A quantum dot of twelve unit cubes in three layers

Layer 1:
· · · ·
· · · ·
A B · ·

Layer 2:
· C D ·
E F G H
I J K ·

Layer 3:
· · · ·
L · · ·
· · · ·

Layers are stacked along z, with x to the right and y up the page. Bound the lowest eigenvalue λ of the continuum −∇² in the union of A to L, with ψ = 0 on its surface. Then bound the probabilities of some well-occupied cubes.

Bounds, including those on probabilities, are rounded outwards (lower ones down, upper ones up). Gaps and the probabilities' ranges come from the printed bounds.

Enlarging the dot lowers λ, so the enclosing 4×3×3 box gives λ ≥ π²(1/16 + 1/9 + 1/9) ≥ 2.810. The ball of the same volume 12, with a radius just under 1.4203, lies lower too (Faber–Krahn), so λ ≥ π²/1.4203² ≥ 4.892. Along a wall-to-wall chord of length ℓ, the kinetic energy is at least π²/ℓ² per unit probability. Summed over the axis-parallel chords through a point, 1/ℓ² is 1/9 + 1/9 + 1/4 = 17/36 in J; 1/16 + 1/4 + 1/4 = 9/16 in E; 1/9 + 1/4 + 1/4 = 11/18 in I; 1/16 + 1/9 + 1 = 169/144 in F and G; 1/9 + 1/9 + 1 = 11/9 in K; 1/9 + 1/4 + 1 = 49/36 in C and D; and no less in A, B, H and L. So λ ≥ 17π²/36 ≥ 4.660.

A plane section, which costs at least its own lowest level (certified separately), can replace two of the chords. Each cube then pays for its section and for the chord normal to it.

normal | sections and their lower bounds | a cheapest cube | λ ≥
x | AEIL 8.58; BCFJ 9.35; DGK 10.96; H 19.73 | E: 8.58 + π²/16 | 9.19
y | ABIJK 4.69; EFGHL 9.31; CD 12.33 | J: 4.69 + π²/9 | 5.78
z | CDEFGHIJK 2.57; AB 12.33; L 19.73 | E: 2.57 + π²/4 | 5.03

The inscribed 2×3×1 box CDFGJK gives λ ≤ 49π²/36 ≤ 13.44. A better trial state mixes the normalized ground states of four boxes, each extended by zero: u₁ on CDFGJK (2×3×1, level 13.44), u₂ on EFGIJK (3×2×1, level 13.44), u₃ on ABIJ (2×1×2, level 14.81) and u₄ on EL (1×1×2, level 22.21). Where they overlap, (∫uᵢuⱼ, ∫∇uᵢ·∇uⱼ) is (0.656, 7.92) for u₁u₂; (0.0684, 0.0751) for u₁u₃; (0.291, 1.77) for u₂u₃; (0.129, 0.779) for u₂u₄. These are rounded to the safe side, and ψ = 4u₁ + 10u₂ + 8u₃ + u₄ has ∫ψ² ≥ 286.9976 and ∫|∇ψ|² ≤ 3466.2764, so λ ≤ 12.08.

Hersch's method gives each shared face its own number p, and adds p∫ψ² over that face to the energy on one side and −p∫ψ² on the other, which changes nothing in total. Each cube then separates into intervals with these Robin coefficients at their ends (∞ at walls), and λ is at least the lowest cube's level. The table gives each interval's two coefficients and its ground state, with rounded constants and coordinates measured within the cube, and adds up the exact levels, each rounded down.

cube | x ends: ground state | y | z | level ≥
A | (∞, −0.3): sin(1.35x) | (∞, ∞): sin(πy) | (∞, −1.4): sinh(1.14z) | 1.82 + 9.86 − 1.31 = 10.37
B | (0.3, ∞): sin(1.74(1−x)) | (∞, ∞): sin(πy) | (∞, −1.8): sinh(1.68z) | 3.03 + 9.86 − 2.82 = 10.07
C | (∞, 0.6): sin(1.88x) | (−1.9, ∞): sinh(1.80(1−y)) | (∞, ∞): sin(πz) | 3.53 − 3.24 + 9.86 = 10.15
D | (−0.6, ∞): sin(1.05(1−x)) | (−1.2, ∞): sinh(0.790(1−y)) | (∞, ∞): sin(πz) | 1.10 − 0.63 + 9.86 = 10.33
E | (∞, 0.1): sin(1.63x) | (−0.5, ∞): sin(1.17(1−y)) | (∞, 3.1): sin(2.47z) | 2.66 + 1.35 + 6.09 = 10.10
F | (−0.1, 0.9): cos(0.746x + 0.13) | (−0.8, 1.9): sinh(0.556(1−y) + 0.30) | (∞, ∞): sin(πz) | 0.55 − 0.31 + 9.86 = 10.10
G | (−0.9, 3.1): sinh(0.586(1−x) + 0.19) | (−0.1, 1.2): cos(0.841y + 0.12) | (∞, ∞): sin(πz) | −0.35 + 0.70 + 9.86 = 10.21
H | (−3.1, ∞): sinh(3.09(1−x)) | (∞, ∞): sin(πy) | (∞, ∞): sin(πz) | −9.54 + 9.86 + 9.86 = 10.18
I | (∞, −0.1): sin(1.50x) | (∞, 0.5): sin(1.84y) | (1.4, ∞): sin(2.15(1−z)) | 2.26 + 3.37 + 4.61 = 10.24
J | (0.1, 1.7): sin(1.09(1−x) + 0.57) | (∞, 0.8): sin(1.96y) | (1.8, ∞): sin(2.25(1−z)) | 1.19 + 3.83 + 5.04 = 10.06
K | (−1.7, ∞): sinh(1.55(1−x)) | (∞, 0.1): sin(1.63y) | (∞, ∞): sin(πz) | −2.42 + 2.66 + 9.86 = 10.10
L | (∞, ∞): sin(πx) | (∞, ∞): sin(πy) | (−3.1, ∞): sinh(3.09(1−z)) | 9.86 + 9.86 − 9.54 = 10.18

Hence λ ≥ 10.06, set by J, which beats the planes' 9.19. Subdividing tightens this. Each row below uses the optimal p on its grid for the lower bound, and Rayleigh–Ritz with piecewise triquadratic functions for the upper one. Graded parts grow as 1:3:5 from both ends.

parts per side | numbers p | functions | lower | upper | gap/upper | time
1 | 15 | 31 | 10.15 | 11.40 | 11% | 7 ms
2 equal | 204 | 471 | 10.49 | 11.22 | 6.5% | 30 ms
4 equal | 1968 | 4879 | 10.79 | 11.13 | 3.1% | 0.3 s
4 graded | 1968 | 4879 | 10.87 | 11.11 | 2.2% | 0.4 s
6 graded | 7020 | 17831 | 10.97 | 11.09 | 1.1% | 4.1 s

Add a potential ±v where the ground state has probability P. As a trial state it gives λ(±v) ≤ λ ± vP, so with λ ≤ 11.09, Hersch's lower bounds on λ(+v) and λ(−v) confine P.

place | v | λ(+v) ≥ | λ(−v) ≥ | proved range of P | best trial state
J | 2 | 11.42 | 10.16 | 16.5% to 46.5% | 31.6%
F | 5 | 11.53 | 9.36 | 8.8% to 34.6% | 19.8%
I | 5 | 11.45 | 9.48 | 7.2% to 32.2% | 17.3%